Thermal correlation of the spin-½ transverse-field Ising antiferromagnet on the honeycomb lattice with two types of bond at T = 6

The infinite honeycomb lattice has sites A and B in each cell (x,y). With a bare letter meaning cell 0, the bonds of type 1 are the translates of A–B and A–B(−1,0); those of type 2 are the translates of A–B(0,−1). Each site has Pauli matrices X, Y, Z, and H is the sum of XᵢXⱼ over bonds of type 1, (1/2) XᵢXⱼ over bonds of type 2 and −Zᵢ over sites. Bound ⟨X₁X₂⟩, where spin 1 is on A and spin 2 is on B, in any equilibrium state at temperature T = 6 that has all of H's symmetries.

Bounds are rounded outwards (lower ones down, upper ones up), unless marked "about". Gaps come from the printed numbers.

In equilibrium no local operator a can lower the free energy, which gives the energy–entropy balance ⟨a†[H,a]⟩/T ≥ ⟨a†a⟩ ln(⟨a†a⟩/⟨aa†⟩). The right side is convex, and so at least its tangent (1 + t)⟨a†a⟩ − c⟨aa†⟩ whenever c ≥ eᵗ.

Number the nearby sites 3 = B(−1,0), 4 = B(0,−1), 5 = A(1,0), 6 = A(0,1). Then [H, X₁] = −2iY₁ and [H, Z₁] = −2iY₁X₂ − 2iY₁X₃ − iY₁X₄, and so on. Symmetry, with complex conjugation, reduces the averages needed below to m₁ = ⟨X₁X₂⟩, m₂ = ⟨Y₁Y₂⟩, m₃ = ⟨Z₁Z₂⟩, m₄ = ⟨X₁X₄⟩, m₅ = ⟨X₂X₃⟩, m₆ = ⟨X₂X₄⟩, m₇ = ⟨Z₁⟩, m₈ = ⟨Z₁X₂X₃⟩ and m₉ = ⟨Z₁X₂X₄⟩. Each inequality is scaled to whole numbers.

For a lower bound:
a = X₁X₂ + Y₁Y₂ − Z₁Z₂ has ⟨a†a⟩ = 3 + 2m₁ + 2m₂ − 2m₃, ⟨aa†⟩ = 3 + 2m₁ + 2m₂ − 2m₃ and ⟨a†[H,a]⟩ = −8m₁ − 4m₄ − 8m₅ − 4m₆, and with t = 0, c = 1 gives −2m₁ − m₄ − 2m₅ − m₆ ≥ 0.
a = X₂ − iY₂ + X₁Z₂ has ⟨a†a⟩ = 3 − 2m₁ + 2m₇, ⟨aa†⟩ = 3 + 2m₁ − 2m₇ and ⟨a†[H,a]⟩ = 8 − 10m₁ − 2m₂ − 2m₄ + 4m₅ + 2m₆ + 8m₇ + 2m₈ + m₉, and with t = 1, c = 11/4 gives 43 + 94m₁ − 4m₂ − 4m₄ + 8m₅ + 4m₆ − 98m₇ + 4m₈ + 2m₉ ≥ 0.
a = Z₂ − iX₁Y₂ − iY₁X₂ + Z₁ has ⟨a†a⟩ = 4 − 4m₁ + 4m₂ + 4m₃, ⟨aa†⟩ = 4 + 4m₁ − 4m₂ + 4m₃ and ⟨a†[H,a]⟩ = 8 − 16m₁ + 8m₂ + 8m₃ − 4m₄ + 8m₅ + 4m₆ + 16m₇, and with t = 1, c = 11/4 gives 13 + 49m₁ − 53m₂ + 13m₃ − 2m₄ + 4m₅ + 2m₆ + 8m₇ ≥ 0.
a = Z₂ − iX₁Y₂ + iY₁X₂ − Z₁ has ⟨a†a⟩ = 4 − 4m₁ − 4m₂ − 4m₃, ⟨aa†⟩ = 4 + 4m₁ + 4m₂ − 4m₃ and ⟨a†[H,a]⟩ = 8 − 16m₁ − 8m₂ − 8m₃ − 4m₄ + 8m₅ + 4m₆, and with t = 1, c = 11/4 gives 13 + 49m₁ + 53m₂ − 13m₃ − 2m₄ + 4m₅ + 2m₆ ≥ 0.
Added with weights 50, 1, 12, 12, these make 355 + 1170m₁ − 4m₂ − 102m₄ + 4m₅ + 2m₆ − 2m₇ + 4m₈ + 2m₉ ≥ 0. As no m exceeds 1 in size, m₁ ≥ −95/234, about −0.406.

For an upper bound:
a = X₁X₂ + Y₁Y₂ + Z₁Z₂ has ⟨a†a⟩ = 3 − 2m₁ − 2m₂ − 2m₃, ⟨aa†⟩ = 3 − 2m₁ − 2m₂ − 2m₃ and ⟨a†[H,a]⟩ = −8m₁ − 4m₄ + 8m₅ + 4m₆, and with t = 0, c = 1 gives −2m₁ − m₄ + 2m₅ + m₆ ≥ 0.
a = X₂ + iY₂ + X₁Z₂ has ⟨a†a⟩ = 3 + 2m₁ − 2m₇, ⟨aa†⟩ = 3 − 2m₁ + 2m₇ and ⟨a†[H,a]⟩ = −8 − 10m₁ − 2m₂ − 2m₄ − 4m₅ − 2m₆ + 8m₇ + 2m₈ + m₉, and with t = −1/8, c = 23/26 gives −407 − 1618m₁ − 104m₂ − 104m₄ − 208m₅ − 104m₆ + 1514m₇ + 104m₈ + 52m₉ ≥ 0.
a = X₂ − iY₂ − X₁Z₂ has ⟨a†a⟩ = 3 + 2m₁ + 2m₇, ⟨aa†⟩ = 3 − 2m₁ − 2m₇ and ⟨a†[H,a]⟩ = −6m₁ + 2m₂ − 2m₄ − 4m₅ − 2m₆ + 4m₇ − 2m₈ − m₉, and with t = 1/4, c = 9/7 gives 9 − 510m₁ + 28m₂ − 28m₄ − 56m₅ − 28m₆ − 370m₇ − 28m₈ − 14m₉ ≥ 0.
Added with weights 204, 1, 4, these make −371 − 4066m₁ + 8m₂ − 420m₄ − 24m₅ − 12m₆ + 34m₇ − 8m₈ − 4m₉ ≥ 0. As no m exceeds 1 in size, m₁ ≤ 139/4066, about 0.034.

Imposing this for every a on k connected sites, at 12 equally spaced t up to ±0.6875, with stationarity and positive density matrices on k + 1 sites, is a semidefinite program. Gaps are relative to the size of the last interval's midpoint, −0.168.
k | shapes of k sites | unknown averages | m₁ ≥ | m₁ ≤ | gap | time
1 | 1 | 7 | −0.996 | 0.248 | 740% | 0.09 s
2 | 2 | 25 | −0.268 | −0.092 | 105% | 0.3 s
3 | 2 | 183 | −0.198 | −0.137 | 36% | 2 s

At k = 3, the range is [−0.890, 0.890] without the balance inequalities, [−0.410, −0.136] with only the negative t, [−0.202, −0.113] with only the positive t, and [−0.205, −0.136] with four t up to ±0.5625. Leaving out stationarity gives [−0.204, −0.131]. At other temperatures, with the t spaced to suit, it is [−0.044, −0.040] at T = 24, [−0.090, −0.076] at T = 12, [−0.461, −0.210] at T = 3 and [−0.778, −0.245] at T = 3/2.